Weighted Anderson clusters for the spin-(½, ½, 3/2, ½, ½) Heisenberg kagome strip

Each cell n ∈ ℤ has spins aₙ, bₙ, cₙ, dₙ and fₙ of lengths ½, ½, 3/2, ½ and ½ (ħ = 1), and

H = Σₙ [aₙ·cₙ + bₙ·cₙ + cₙ·dₙ + cₙ·fₙ + 0.5 (aₙ·dₙ + bₙ·fₙ) + 0.75 (dₙ·aₙ₊₁ + fₙ·bₙ₊₁)].

Bound the ground-state energy per cell, e, by sharing each coupling among its copies in a finite cluster, equally and then optimally.

Gaps come from the printed, rounded bounds.

If the translates of K add up to H, then e is at least K's lowest level. All bounds are verified and rounded outwards. On the consecutive sites a₁, b₁, c₁, d₁, f₁, a₂, b₂ (written a₁…b₂), equal shares give

K = a₁·c₁ + b₁·c₁ + c₁·d₁ + c₁·f₁ + (1/2) (a₁·d₁ + b₁·f₁) + (3/4) (d₁·a₂ + f₁·b₂).

The sectors of K begin at −4.764 for total spin ½ (14 multiplets), −4.179 for 3/2 (20), −2.585 for 5/2 (15), 0.018 for 7/2 (6) and 3.625 for 9/2 (1). So e ≥ −4.764.

On a₁…c₂, equal shares give

K = (1/2) (a₁·c₁ + a₂·c₂ + b₁·c₁ + b₂·c₂ + a₁·d₁ + b₁·f₁) + c₁·d₁ + c₁·f₁ + (3/4) (d₁·a₂ + f₁·b₂).

The lowest sectors of K begin at −4.472 for total spin 0 (20 multiplets), −4.6421 for 1 (49), −3.940 for 2 (55) and −2.990 for 3 (42). So e ≥ −4.643.

The lowest multiplet has ⟨a₁·c₁⟩ = −1.03 and ⟨a₂·c₂⟩ = −1.17; ⟨b₁·c₁⟩ = −1.03 and ⟨b₂·c₂⟩ = −1.17. To first order, moving part of a positive coupling to a copy with a higher mean raises the level. Optimizing and rounding gives

K = 0.65 a₁·c₁ + 0.35 a₂·c₂ + 0.65 b₁·c₁ + 0.35 b₂·c₂ + c₁·d₁ + c₁·f₁ + 0.5 a₁·d₁ + 0.5 b₁·f₁ + 0.75 d₁·a₂ + 0.75 f₁·b₂.

The lowest sectors of K begin at −4.359 for total spin 0, −4.6192 for 1, −4.016 for 2 and −3.116 for 3. So e ≥ −4.620.

Matrix-product states of bond dimension χ give e ≤ −4.140 (χ = 2), −4.472 (χ = 4), −4.512 (χ = 8), −4.519 (χ = 16), −4.520 (χ = 32) and −4.521 (χ = 48). For 11 of the 22 clusters tried, picked by their results, the table has the lower bound with equal shares, that level's total spin, and the bound with optimized shares. A gap is the distance to −4.521 as a fraction of |e| ≈ 4.521.

cluster | spins | states | equal shares | total spin | gap | optimized | gap | time
a₁…b₂ | 7 | 256 | −4.764 | ½ | 5.4% | −4.764 | 5.4% | 0.02 s
d₁…a₃ | 8 | 512 | −4.690 | 1 | 3.7% | −4.690 | 3.7% | 0.02 s
f₁…b₃ | 8 | 512 | −4.690 | 1 | 3.7% | −4.690 | 3.7% | 0.03 s
a₁…c₂ | 8 | 1024 | −4.643 | 1 | 2.7% | −4.620 | 2.2% | 0.06 s
b₁…d₂ | 8 | 1024 | −4.900 | 0 | 8.4% | −4.877 | 7.9% | 0.06 s
c₁…f₂ | 8 | 1024 | −4.643 | 1 | 2.7% | −4.620 | 2.2% | 0.06 s
d₁…b₃ | 9 | 1024 | −4.607 | 3/2 | 1.9% | −4.607 | 1.9% | 0.03 s
c₁…a₃ | 9 | 2048 | −4.757 | ½ | 5.2% | −4.618 | 2.1% | 0.1 s
c₁…b₃ | 10 | 4096 | −4.815 | 0 | 6.5% | −4.607 | 1.9% | 0.2 s
a₁…a₃ | 11 | 8192 | −4.658 | ½ | 3.0% | −4.592 | 1.6% | 0.4 s
a₁…b₃ | 12 | 16384 | −4.613 | 1 | 2.0% | −4.569 | 1.1% | 1 s

So −4.569 ≤ e ≤ −4.521. The lower bound comes from the row a₁…b₃, whose shares are listed below. The cluster b₁…d₂, which cuts a₁·c₁, a₁·d₁, f₀·b₁ on the left and c₂·f₂, b₂·f₂, d₂·a₃ on the right, leaves an optimized gap of 0.356, which is 3.6 times the 0.099 of a₁…c₂, which cuts d₀·a₁, f₀·b₁ on the left and c₂·d₂, c₂·f₂, a₂·d₂, b₂·f₂ on the right. On c₁…a₃ optimizing gains 0.139. With the rest kept equal, reweighting cₙ·dₙ and cₙ·fₙ alone recovers 91% of the unrounded gain; dₙ·aₙ₊₁ alone, 82% (separate gains need not add up).

On a₁…b₃, the rounded shares below, listed from left to right, prove e ≥ −4.569. At the optimum, some state of the lowest level gives all copies of a term one mean. The means are uncertified.

term | copies' means at equal shares | new shares | common mean at the optimum | trial state
aₙ·cₙ | −1.16, −1.11 | 0.2, 0.8 | −1.106 | −1.095
bₙ·cₙ | −1.16, −1.11 | 0.2, 0.8 | −1.106 | −1.095
cₙ·dₙ | −1.06, −1.02 | 0.36, 0.64 | −1.090 | −1.095
cₙ·fₙ | −1.06, −1.02 | 0.36, 0.64 | −1.090 | −1.095
aₙ·dₙ | 0.24, 0.22 | 0.14, 0.36 | 0.236 | 0.235
bₙ·fₙ | 0.24, 0.22 | 0.14, 0.36 | 0.236 | 0.235
dₙ·aₙ₊₁ | −0.25, −0.40 | 0.53, 0.22 | −0.276 | −0.249
fₙ·bₙ₊₁ | −0.25, −0.40 | 0.53, 0.22 | −0.276 | −0.249

With coupling J on dₙ·aₙ₊₁ and fₙ·bₙ₊₁, the cluster a₁…c₂ has these rounded best shares. The upper bounds use χ ≤ 16.

J | equal-share bound | shares of aₙ·cₙ | bₙ·cₙ | e ≥ | e ≤
0.375 | −4.504 | 0.75, 0.25 | 0.75, 0.25 | −4.420 | −4.358
1.125 | −4.862 | 0.515, 0.485 | 0.515, 0.485 | −4.861 | −4.729
1.5 | −5.148 | 0.4, 0.6 | 0.4, 0.6 | −5.138 | −4.986
2.25 | −5.872 | 0.25, 0.75 | 0.25, 0.75 | −5.787 | −5.617